Heat-bath dynamics of the paths of a 4-state Markov chain

A doubly infinite sequence of the letters a, b, c, d is a stationary Markov chain, whose transition matrix is [[3,1,1,0], [3,1,0,1], [0,2,1,2], [0,1,3,1]]/5. At rate 1 each site is redrawn given all the others. Bound the generator's gap Δ in equilibrium.

All bounds are rounded outwards (lower ones down, upper ones up). The percentage width comes from the printed bounds, as does the percentage after “at least”, which is rounded down.

Minus the generator is H = Σhᵢ, with projectors hᵢ = 1 − (conditional average over site i). In each context, with a dot for that site, the odds of a:b:c:d are
3:1:0:0 in a·a b·a
3:1:2:0 in a·b
3:0:1:0 in a·c
0:1:2:0 in a·d
3:1:0:1 in b·b
1:0:0:1 in b·c
0:1:0:1 in b·d
0:1:1:1 in c·b c·d
0:0:1:6 in c·c
0:1:6:1 in d·b d·d
0:0:1:1 in d·c
Elsewhere its value is forced.
The moves connect all fillings of 2 or more sites, so only constants are invariant.

Path coupling gives Δ ≥ κ if a one-site difference between two copies always heals faster, by κ, than it spreads. The same update rule extends to forbidden configurations, so the copies may pass through those. The difference heals at rate 1, and spreads at the total variation by which it shifts a neighbour's law. When the site beyond is a, b, c, d, that is:
difference | left | right | worst total
a/b | 1/3, 1/5, 2/3, 7/8 | 0, 1/3, 1/2, 2/3 | 37/24
a/c | 1/4, 1/2, 1, 1 | 3/4, 1/2, 6/7, 1/3 | 13/7
a/d | 3/4, 3/4, 2/3, 7/8 | 3/4, 13/24, 3/4, 5/24 | 13/8
b/c | 1/4, 3/10, 11/21, 3/8 | 3/4, 3/5, 1/2, 1/3 | 107/84
b/d | 1/2, 3/5, 0, 0 | 3/4, 3/4, 1/2, 3/4 | 27/20
c/d | 3/4, 1/2, 11/21, 3/8 | 0, 5/12, 5/14, 5/12 | 7/6
So κ = 1 − 13/7 = −6/7, which fails.

H² is H plus anticommutators, and only nearby ones can be negative. They obey {hᵢ,hⱼ} ≥ −c(hᵢ + hⱼ), with c the largest canonical correlation below 1 between the two sites, given the rest. The leading cases, one for each nonzero value:
context | joint weights | c²
a··c | [[9,0,3,0], [3,0,0,3], [0,0,1,6], [0,0,0,0]] | 2688x² − 1744x + 81 = 0, x = 0.598
a··d | [[0,3,6,0], [0,1,0,1], [0,2,2,2], [0,0,0,0]] | 432x² − 144x + 1 = 0, x = (6 + √33)/36
b··c | [[3,0,1,0], [1,0,0,1], [0,0,0,0], [0,0,1,1]] | 16x² − 9x + 1 = 0, x = (9 + √17)/32
c··a | [[0,0,0,0], [3,1,0,0], [0,1,0,0], [0,1,0,0]] | 1/2
c··b | [[0,0,0,0], [3,1,0,1], [0,1,1,1], [0,1,6,1]] | 1260x² − 919x + 75 = 0, x = 0.636
c··c | [[0,0,0,0], [6,0,0,6], [0,0,1,6], [0,0,6,6]] | 588x² − 334x + 25 = 0, x = 0.479
c··d | [[0,0,0,0], [0,1,0,1], [0,1,1,1], [0,1,6,1]] | 83/252
d··a | [[0,0,0,0], [3,1,0,0], [0,6,0,0], [0,1,0,0]] | 21/32
d··b | [[0,0,0,0], [3,1,0,1], [0,6,6,6], [0,1,6,1]] | 960x² − 694x + 75 = 0, x = 0.591
d··c | [[0,0,0,0], [1,0,0,1], [0,0,1,6], [0,0,1,1]] | 448x² − 264x + 25 = 0, x = (33 + √389)/112
So c ≤ 0.811: H² ≥ (1 − 2c)H has coefficient −0.622 and fails.

The transfer matrix on a, b, c, d is [[3,1,1,0], [3,1,0,1], [0,2,1,2], [0,1,3,1]]/5. From (x − 1)(125x³ − 25x² − 15x − 3) = 0 its top eigenvalue is 1, with left vector (15, 10, 9, 7) and right (1, 1, 1, 1). So P(aa) = 9/41, P(ab) = 3/41, P(ac) = 3/41, P(ba) = 6/41, P(bb) = 2/41, P(bd) = 2/41, P(cb) = 18/205, P(cc) = 9/205, P(cd) = 18/205, P(db) = 7/205, P(dc) = 21/205, P(dd) = 7/205.

Upper bounds. A test function Σₓe^(ikx)uₓ gives Δ ≤ f/S, its Dirichlet form over its variance, per site. Below, [w] is 1 where the string w occurs and 0 elsewhere. For u = [a] − [d] at k = 0, f sums probability × rate × |change|² over one direction of each move that contributes: a(b→a)a 9/205 × 3/4 × 1; a(b→a)b 3/205 × 1/2 × 1; a(c→a)b 6/205 × 1/2 × 1; a(c→a)c 3/205 × 3/4 × 1; b(b→a)a 6/205 × 3/4 × 1; b(b→a)b 2/205 × 3/5 × 1; b(d→a)b 2/205 × 3/5 × 4; b(d→a)c 6/205 × 1/2 × 4; b(d→b)b 2/205 × 1/5 × 1; b(d→b)d 2/205 × 1/2 × 1; c(d→b)b 18/1025 × 1/3 × 1; c(d→b)d 18/1025 × 1/3 × 1; c(d→c)b 18/1025 × 1/3 × 1; c(d→c)c 54/1025 × 1/7 × 1; c(d→c)d 18/1025 × 1/3 × 1; d(d→b)b 7/1025 × 1/8 × 1; d(d→b)d 7/1025 × 1/8 × 1; d(d→c)b 7/1025 × 3/4 × 1; d(d→c)c 21/1025 × 1/2 × 1; d(d→c)d 7/1025 × 3/4 × 1. S is the Fourier sum of the covariances at all distances, and both come from unrounded values. The best few distinct bounds from each length of string, with k the best multiple of π/2 or π/3 for each u:
u | mean | covariance at distance 0, 1, … | k | S | f | Δ ≤
[a] | 15/41 | 390/1681, 144/1681, 351/8405 | 0 | 0.585 | 117/1025 | 0.196
[d] | 7/41 | 238/1681, 42/8405, 0.0255 | 0 | 0.242 | 0.0805 | 0.333
[a] − [c] | 6/41 | 948/1681, 1419/8405, 0.104 | 0 | 1.335 | 0.2673 | 0.201
[a] − [d] | 8/41 | 838/1681, 1812/8405, 1074/8405 | 0 | 1.45 | 0.236 | 0.163
[aa] | 9/41 | 288/1681, 702/8405, 0.0308 | 0 | 0.466 | 153/820 | 0.401
[dc] | 21/205 | 0.0919, −441/42025, 0.0141 | 0 | 0.1175 | 306/7175 | 0.363
Optimizing u on 2, 3, 4, 5 sites (8, 24, 72, 216 parameters, 0.2 s) gives Δ ≤ 0.117, 0.1078, 0.1069, 0.1068 at k = 0.

Lower bounds. Let εₘ be the least nonzero level of m consecutive terms with the worst fixed boundary. Terms more than 1 apart commute, so their products are ≥ 0, and ‖h‖ ≤ 1. Squaring the block and adding its translates, as Knabe did, then gives Δ ≥ (mεₘ − 1)/(m − 1), which no length below makes positive. A semidefinite program also finds a γ for which H² − γH splits into positive m-term pieces and positive distant products, so Δ ≥ γ.
m | largest matrix | εₘ ≥ | that boundary | unknowns in the program | γ | seconds
2 | 9 | 0.1899 | d…a | 26 | fails (≈ −0.19) | 0.04
3 | 27 | 0.1467 | c…a | 334 | 0.0799 | 0.2
4 | 81 | 0.1448 | c…c | 3322 | 0.1015 | 7
5 | 243 | 0.1367 | c…c | – | not run | 0.3

So 0.1015 ≤ Δ ≤ 0.1068, a width of 5.0% of the upper bound. The level ε₅ exceeds Δ by at least 27%.